A moment bootstrap for the Hubbard model of poly(1,3-cyclobutadienylene amine)

An infinite chain of C4H3N units is modelled by one π orbital on each of the sites A, B, C, D (carbon); E (NH). Each cell's bonds, with the far end's cell offset in brackets, are of two types:
  α: A–B, A–D, B–C, C–D, with t = 2.4
  β: C–E, E–A(1), with t = 2.1
Coordination numbers are 3 for A and C, and 2 for B, D and E.

  H = −Σ_bonds t T_ij + Σ_sites [(U/2) q_i² + ε q_i],

with T_ij = Σ_σ (c†_iσ c_jσ + h.c.) and q_i = n_i − Z_i. Here U = 6; ε = 0, Z = 1 on A, B, C and D; ε = −1, Z = 2 on E. Energies are in eV. There are n = 6/5 electrons per site, or 6 per cell, and e is the ground-state energy per site. Which families of operators raise the lower bound on e most?

Bounds on e are rounded outwards (lower ones down, upper ones up). Gaps and percentages come from the rounded bounds.

For any operators O_a, the matrix ⟨O_a† O_b⟩ is positive semidefinite. The expectation values (moments) of a ground state averaged over the symmetries of H obey this. So the least energy of all symmetric moments that do, and that have the given density, is a lower bound, which a sum of squares certifies. Sites are named by position, so B1 is site B of cell 1. The equations of motion
  [c↑(A1), H] = −2.1 c↑(E0) + 6(n↓(A1) − ½) c↑(A1) − 2.4 [c↑(B1) + c↑(D1)],
  [c↑(B0), H] = −2.4 [c↑(A0) + c↑(C0)] + 6(n↓(B0) − ½) c↑(B0),
  [c↑(E0), H] = −2.1 [c↑(C0) + c↑(A1)] − 7 c↑(E0) + 6(n↓(E0) − ½) c↑(E0)
suggest which O to try.

Positive density matrices on single bonds, kept throughout, give e ≥ −3.1897. At that optimum the amplitudes g = ⟨c†_i↑ c_j↑⟩ around site A have Σg² = 2 × 0.4564² + 0.2105² ≈ 0.461, above Pauli's limit ⟨n↑⟩(1 − ⟨n↑⟩) = 0.499 × 0.501 ≈ 0.250. Operators are taken from windows: those of radius 0 to 5, counted in bonds, around the sites C0 E0 hold 2, 5, 8, 10, 12 and 15 sites. Taking as O every c_i and c†_i in the largest window gives −2.0529. That optimum has Σg² = 2 × 0.245² + 0.161² ≈ 0.146. The site is empty, spin up, spin down or doubly occupied with probabilities 0.034, 0.4495, 0.4495 and 0.067, for which Cauchy–Schwarz allows 0.4495(√0.034 + √0.067)² ≈ 0.088, so no state has these moments. Adding b_iσ = (2n_i,−σ − 1)c_iσ gives −1.6797. With windows of radius 0, 1, 2, 3 and 5 this bound is −3.1897, −2.1854, −1.7129, −1.6863 and −1.6797.

Upper bounds come from trial states. Uncorrelated sites, filled at random so as to minimize just the on-site terms, have energy 0. A Hartree–Fock state in a doubled cell (local spins up to 0.35, hardly any net spin) gives e ≤ −1.3806. Matrix-product states of bond dimension 16 and 40 give e ≤ −1.4778 and −1.4792. A gap is the distance from a lower bound to −1.4792, relative to the energy 1.4792 gained over the uncorrelated sites.

Each round now tries every remaining family and keeps the best. One-site operators fill the window of radius 2, and the others that of radius 1, which has 4 bonds. Here a pair i, j is a bond; a triple i, j, k is any three connected sites; l is two bonds from i; ñ_i = n_i − 1; S is the spin. Adjoints and all spin components are included. The 3-site ρ is the density matrix of the sites A0 B0 D0, A0 B0 C0, B0 C0 E0 and C0 E0 A1. A ground state also has ⟨[H, O]⟩ = 0, which is tried for number-conserving O of low degree whose equation needs no new moments. Each entry is the rise of the rounded lower bound, in percent of the distance 0.2005 from −1.6797 to the upper bound, and 0 stands for anything under 0.05.
family | new moments at first | round 1 | round 2 | round 3 | round 4 | round 5 | round 6
{n_i, n_i², S_i, c†_i c_j} | 91 | 0 | 2.6 | 0 | 0.1 | 0 | 0
{c_i c_i, c_i c_j} | 29 | 0 | 2.5 | 0 | 0.1 | 0 | 0
ñ_i c_j | 112 | 4.4 | 7.5 | 2.7 | 1.2 | 0.9 | 1.2
S_i c_j | 116 | 37.9 | 20.1 | kept | kept | kept | kept
c†_i c_j c_j | 111 | 2.2 | 3.3 | 2.7 | 1.6 | 1.4 | 1.4
S_i S_j | 9 | 0 | 0 | 0 | 0 | 0 | 0
ñ_i ñ_j | 7 | 0 | 0 | 0 | 0 | 0 | 0
ñ_i b_j | 112 | 5.5 | 4.4 | 0.6 | 0.7 | 0.5 | 0.5
c†_i c_j c_k | 373 | 6.1 | 6.2 | 4.1 | 3.5 | kept | kept
c†_i c_l | 21 | 0 | 0 | 0 | 0 | 0 | 0
S_i c_l | 112 | 39.2 | 7.1 | 9.7 | kept | kept | kept
S_i S_l | 13 | 0 | 0 | 0 | 0 | 0 | 0
3-site ρ | 215 | 49.0 | kept | kept | kept | kept | kept
⟨[H, O]⟩ = 0 | 0 | 2.4 | 3.0 | 1.0 | 0.8 | 1.5 | kept
Most of what S_i c_l offered in round 1 is also supplied by 3-site ρ.

In the ladder each row adds to those above it. The last columns are some uncertified means at one optimum. Sums and limits use their unrounded values.
added | moments | largest matrix | seconds for this solve alone | lower bound | gap | q_i² on A and C | q_i² on B and D | T_ij on α | T_ij on β | S_i·S_j on α | Σg² | its Cauchy–Schwarz limit
bonds only | 26 | 4 | <0.1 | −3.1897 | 116% | 0.361 | 0.370 | 1.826 | 0.842 | −0.443 | 0.461 | 0.231
c_i | 52 | 15 | <0.1 | −2.0529 | 39% | 0.101 | 0.099 | 0.980 | 0.643 | −0.645 | 0.146 | 0.088
b_i | 118 | 30 | 0.1 | −1.6797 | 14% | 0.219 | 0.185 | 0.935 | 0.616 | −0.450 | 0.133 | 0.171
3-site ρ | 333 | 30 | 0.5 | −1.5814 | 6.9% | 0.241 | 0.221 | 0.903 | 0.666 | −0.240 | 0.130 | 0.182
S_i c_j | 417 | 38 | 0.6 | −1.5411 | 4.2% | 0.264 | 0.218 | 0.906 | 0.622 | −0.256 | 0.127 | 0.193
S_i c_l | 526 | 46 | 1 | −1.5216 | 2.9% | 0.262 | 0.224 | 0.901 | 0.617 | −0.280 | 0.125 | 0.192
c†_i c_j c_k | 888 | 70 | 4 | −1.5146 | 2.4% | 0.261 | 0.223 | 0.898 | 0.613 | −0.275 | 0.124 | 0.192
⟨[H, O]⟩ = 0 | 888 | 70 | 4 | −1.5116 | 2.2% | 0.267 | 0.227 | 0.901 | 0.612 | −0.277 | 0.125 | 0.194
c†_i c_j c_j | 989 | 78 | 5 | −1.5088 | 2.0% | 0.268 | 0.227 | 0.901 | 0.609 | −0.280 | 0.125 | 0.195
all the others at once | 1366 | 94 | 9 | −1.5038 | 1.7% | 0.270 | 0.225 | 0.900 | 0.604 | −0.285 | 0.124 | 0.196
A spin with three neighbours has Σ_j S_i·S_j ≥ −1.25. In the row 'c_i', site A holds a spin with probability 0.899, which allows −1.124, yet the sum is −1.361. The later rows respect this to 0.01 at that site.

From the bound −1.5088 after round 6, leaving out c_i costs 0.3765; b_i costs 0.0650; S_i c_j costs 0.0313; S_i c_l costs 0.0141; c†_i c_j c_k costs 0.0076; 3-site ρ costs 0.0067; ⟨[H, O]⟩ = 0 costs 0.0029; c†_i c_j c_j costs 0.0028.

The gap 0.0246 of the best bound splits among the terms of H by the difference of their uncertified means:
term | coefficient per site | mean in the bound | in the best trial state | part of the gap
q_i² on A and C | 1.2 | 0.2702 | 0.2492 | −0.0252
q_i² on B and D | 1.2 | 0.2255 | 0.2106 | −0.0179
q_i² on E | 0.6 | 0.1731 | 0.1398 | −0.0200
q_i on E | −0.2 | −0.1655 | −0.1353 | −0.0060
T_ij on α bonds | −1.92 | 0.9002 | 0.8901 | 0.0194
T_ij on β bonds | −0.84 | 0.6039 | 0.5156 | 0.0742
These approximate parts add up to 0.0245.

Result: −1.5038 ≤ e ≤ −1.4792 eV, a gap of 1.7%. The best mean-field energy found, −1.3806, is too high by 0.0986 to 0.1232.